The two lowest D° levels of charges −1, −1, +2 with masses 2, 1, ∞, by a spectral homotopy

Particles 1, 2 and 3 have charges −1, −1, +2 and masses 2, 1, ∞, and move in continuous space. With ħ = 1,
H = p₁²/4 + p₂²/2 − 2/r₁ − 2/r₂ + 1/r₁₂,
where r₁ and r₂ are measured from particle 3.
The D° sector has L = 2 and odd parity. It has no s orbitals, so its continuum starts at E∞ = −1, the 2p energy of the pair (1, 3). Enclose its lowest levels E₁ ≤ E₂, relative to the binding energies Bₖ = E∞ − Eₖ, taking the bound on E₃ from a homotopy.

Bounds and the final ranges are rounded outwards (lower ends down, upper ends up), but Ritz values along the path to the nearest. Gaps, shortfalls and margins come from the printed numbers, unless stated otherwise.

The start. Dropping 1/r₁₂ leaves the hydrogenic H(0), whose lowest D° levels are at least −1.22223 (2p3d), −1.12500 (2p4d), −1.08000 (2p5d), −1.05556 (2p6d), −1.04082 (2p7d), −1.03125 (2p8d), −1.02470 (2p9d), −1.02000 (2p10d), −1.01653 (2p11d) and −1.01389 (2p12d).

The homotopy. H(t) = H(0) + t × 1/r₁₂ increases with t, so a lower bound on a level holds for all later t. Each step picks a t at which level j is still under the known bound ρ on level j + 1, and bounds level j by Temple's inequality, Eⱼ ≥ ⟨H⟩ − σ²/(ρ − ⟨H⟩), for a function of 170 terms with variance σ². It starts from H(0)'s level 9, and rounds each bound down:
t | known | ⟨H(t)⟩ | σ² | new
0.18 | E₉ ≥ −1.01653 | −1.016590 | 3.57e-9 | E₈ ≥ −1.01665
0.355 | E₈ ≥ −1.01665 | −1.016763 | 7.48e-9 | E₇ ≥ −1.01683
0.53 | E₇ ≥ −1.01683 | −1.016977 | 1.01e-8 | E₆ ≥ −1.01705
0.71 | E₆ ≥ −1.01705 | −1.017117 | 1.13e-8 | E₅ ≥ −1.01729
0.885 | E₅ ≥ −1.01729 | −1.017449 | 1.13e-8 | E₄ ≥ −1.01753
1 | E₄ ≥ −1.01753 | −1.020262 | 1.27e-8 | E₃ ≥ −1.02027
So the index falls from 9 to 3, and that level's Ritz value at t = 1 is −1.02026.

The lowest Ritz values along the path, in the homotopy's space of 170 terms:
t | E₁ | E₂ | E₃ | E₄ | E₅
0 | −1.22222 | −1.12500 | −1.08000 | −1.05556 | −1.04082
0.25 | −1.17146 | −1.09625 | −1.06153 | −1.04270 | −1.03135
0.5 | −1.12681 | −1.07107 | −1.04539 | −1.03147 | −1.02310
0.75 | −1.08849 | −1.04954 | −1.03161 | −1.02191 | −1.01608
1 | −1.05676 | −1.03176 | −1.02026 | −1.01404 | −1.01030

Temple and Lehmann. Take the bound on E₃ as ρ = −1.02027. No level lies between E₂ and ρ, so (H − E₂)(H + 1.02027) ≥ 0. Any ψ with ⟨H⟩ < −1.02027 and variance σ² then gives E₂ ≥ ⟨H⟩ − σ²/(−1.02027 − ⟨H⟩). Temple's bound uses the second Rayleigh–Ritz function, and Lehmann's the function that maximizes the right-hand side, among
ψ = [Aw₂P(Ω) + Aw₁P(Ω − 2)] exp(−2r₁ − 0.19r₂) + [Aw₂P(Ω − 1) + Aw₁P(Ω − 2)] exp(−2.3r₁ − 2.3r₂),
where wⱼ = xⱼ + iyⱼ, A = w₁z₂ − z₁w₂, and each P(n) is any polynomial of degree n in r₁, r₂, r₁₂ (absent for n < 0). For φ = Aw₂ exp(−2r₁ − 0.19r₂), with θᵢ the angle at particle i,
Hφ/φ ≈ −1.01805 − 1.43/r₂ + 1/r₁₂,
[H, r₁₂]φ/φ ≈ −4/r₁₂ + cos θ₁ + 0.19 cos θ₂ + w₁/(w₂r₁₂),
so a factor 1 + (1/3)r₁₂ cancels φ's pole at r₁₂ = 0. The table gives the Ritz upper bound, that function's variance, the two lower bounds, and the gap from Lehmann to Ritz.
Ω | terms | Ritz | σ² | Temple | Lehmann | gap/B₂ | seconds
1 | 5 | −1.0287 | 5.93e-5 | −1.0358 | −1.0336 | 0.15 | 0.02
2 | 16 | −1.03094 | 9.10e-5 | −1.0395 | −1.03194 | 0.031 | 0.06
3 | 38 | −1.03158 | 9.25e-5 | −1.0398 | −1.03189 | 0.0098 | 0.1
4 | 75 | −1.031723 | 5.51e-5 | −1.0366 | −1.031792 | 0.0022 | 0.3
5 | 131 | −1.031752 | 2.27e-5 | −1.0338 | −1.031776 | 7.6e-4 | 0.8
At Ω = 2, by the unrounded values, Lehmann gives up about 0.0064 in ⟨H⟩ to cut σ² from 9.10e-5 to 3.16e-5. Interval arithmetic certifies −1.031776 ≤ E₂ ≤ −1.031752, and the upper bound gives the scale B₂ ≈ 0.03175.

A certificate of 9 terms:
ψ = (1 − 0.3r₂ − 0.0064r₁₂ + 0.015r₂² + 0.0041r₁r₂ + 0.00038r₂r₁₂ − 0.0041r₁r₁₂ − 0.00024r₁r₂² + 0.00024r₁r₂r₁₂) Aw₂ exp(−2r₁ − 0.19r₂)
has ⟨H⟩ ≈ −1.024626 and σ² ≈ 3.18e-5. Subtracting 3.18e-5/0.004356 gives E₂ ≥ −1.03193, which is 0.0056 B₂ short of the upper bound. Refitting without each term in turn, with unrounded coefficients, multiplies the shortfall by 1.5, 3.5, 1.1, 8.4, 1.1, 1.1, 1.1, 1.1, 1.1.

Where the slack in E₂ is. By quadrature, each range of the larger distance holds these shares of the Ritz function's probability and variance:
max(r₁, r₂) | probability at Ω = 4 | σ² at Ω = 2 | σ² at Ω = 4
below 0.5 | < 0.1% | 2.2% | 8.0%
0.5 to 3 | 0.3% | 42.0% | 56.7%
3 to 20 | 42.1% | 48.4% | 29.1%
20 to 50 | 57.5% | 6.2% | 3.7%
above 50 | 0.1% | 1.2% | 2.5%

Level 1. The lower bound on E₂, rounded down, now serves as ρ = −1.0318, with
ψ = [Aw₂P(Ω) + Aw₁P(Ω − 2)] exp(−2r₁ − 0.56r₂) + [Aw₂P(Ω − 1) + Aw₁P(Ω − 2)] exp(−2.3r₁ − 2.3r₂). Its first term has Hφ/φ ≈ −1.1568 − 0.32/r₂ + 1/r₁₂.
Ω | terms | Ritz | σ² | Temple | Lehmann | gap/B₁ | seconds
0 | 1 | −1.0341 | 0.00350 | −2.6 | −2.6 | 28 | 0.01
1 | 5 | −1.0526 | 9.99e-4 | −1.101 | −1.071 | 0.32 | 0.02
2 | 16 | −1.0560 | 3.18e-4 | −1.070 | −1.0577 | 0.030 | 0.08
3 | 38 | −1.05666 | 7.02e-5 | −1.0595 | −1.05685 | 0.0033 | 0.2
4 | 75 | −1.056751 | 1.08e-5 | −1.05719 | −1.056769 | 3.2e-4 | 0.4
5 | 131 | −1.0567600 | 1.26e-6 | −1.056811 | −1.0567616 | 2.8e-5 | 1
At Ω = 2, by the unrounded values, Lehmann gives up about 5.8e-4 in ⟨H⟩ to cut σ² from 3.18e-4 to 5.12e-5. So −1.0567616 ≤ E₁ ≤ −1.0567600, and the upper bound gives the scale B₁ ≈ 0.05676.

A certificate of 8 terms:
ψ = (1 + 0.15r₂ + 0.14r₁₂ − 0.04r₁r₂ + 0.04r₁r₁₂ − 0.0048r₁₂² + 0.0048r₂³) Aw₂ exp(−2r₁ − 0.56r₂) + (−0.043r₁) Aw₁ exp(−2r₁ − 0.56r₂)
has ⟨H⟩ ≈ −1.056384 and σ² ≈ 2.04e-5. Subtracting 2.04e-5/0.024584 gives E₁ ≥ −1.05722, which is 0.0081 B₁ short of the upper bound. Refitted without each term in turn, the shortfall grows by factors of 14, 3.0, 3.5, 2.6, 2.6, 1.6, 28, 1.4.

What mattered for E₁. With the space at Ω = 4 restricted in one way at a time, the unrounded bounds lie this far from the unrounded Ritz value at Ω = 5, in units of B₁:
restriction | terms | Ritz above | Lehmann below
full space | 75 | 1.6e-4 | 1.4e-4
without exp(−2.3r₁ − 2.3r₂) | 45 | 3.9e-4 | 4.9e-4
no r₁₂ in P | 37 | 0.0031 | 0.073
even powers of r₁₂ in P | 49 | 2.5e-4 | 0.0094
P linear in r₁₂ | 59 | 1.6e-4 | 5.9e-4
P quadratic in r₁₂ | 70 | 1.6e-4 | 1.4e-4
only the factor Aw₂ | 55 | 3.5e-4 | 0.0045
exact cusps for each factor and exponential | 46 | 4.0e-4 | 0.0026

What the starting level buys:
start at t = 0 | steps in t | E₃ ≥ | margin over E₂'s upper bound, in B₂
E₃ ≥ −1.08 | none | −1.08 | too low
E₄ ≥ −1.05556 | 0.335 | −1.05592 | too low
E₅ ≥ −1.04082 | 0.285, 0.57 | −1.04148 | too low
E₆ ≥ −1.03125 | 0.25, 0.495, 0.74 | −1.0322 | too low
E₇ ≥ −1.0247 | 0.22, 0.44, 0.655, 0.875 | −1.02574 | 0.19
E₈ ≥ −1.02 | 0.195, 0.39, 0.585, 0.78, 0.98 | −1.02119 | 0.33
E₉ ≥ −1.01653 | 0.18, 0.355, 0.53, 0.71, 0.885, 1 | −1.02027 | 0.36
E₁₀ ≥ −1.01389 | 0.165, 0.325, 0.485, 0.645, 0.81, 0.97, 1 | −1.02027 | 0.36
For comparison, Bazley's method, which replaces 1/r₁₂ by the inverse of the matrix of r₁₂ on 11 hydrogenic states, gives E₃ ≥ −1.02042, a margin of 0.36 B₂.

What follows. Far out, particle 2 feels −1/r, so B = 0.5/ν² defines an effective quantum number ν. The last 2 columns show how far each lower bound falls short of the best upper one, divided by that level's scale.
k | Bₖ | ν | H(0) | Lehmann
1 | 0.0567600 to 0.0567616 | 2.967 to 2.968 | 2.9 | 2.8e-5
2 | 0.031752 to 0.031776 | 3.966 to 3.969 | 2.9 | 7.6e-4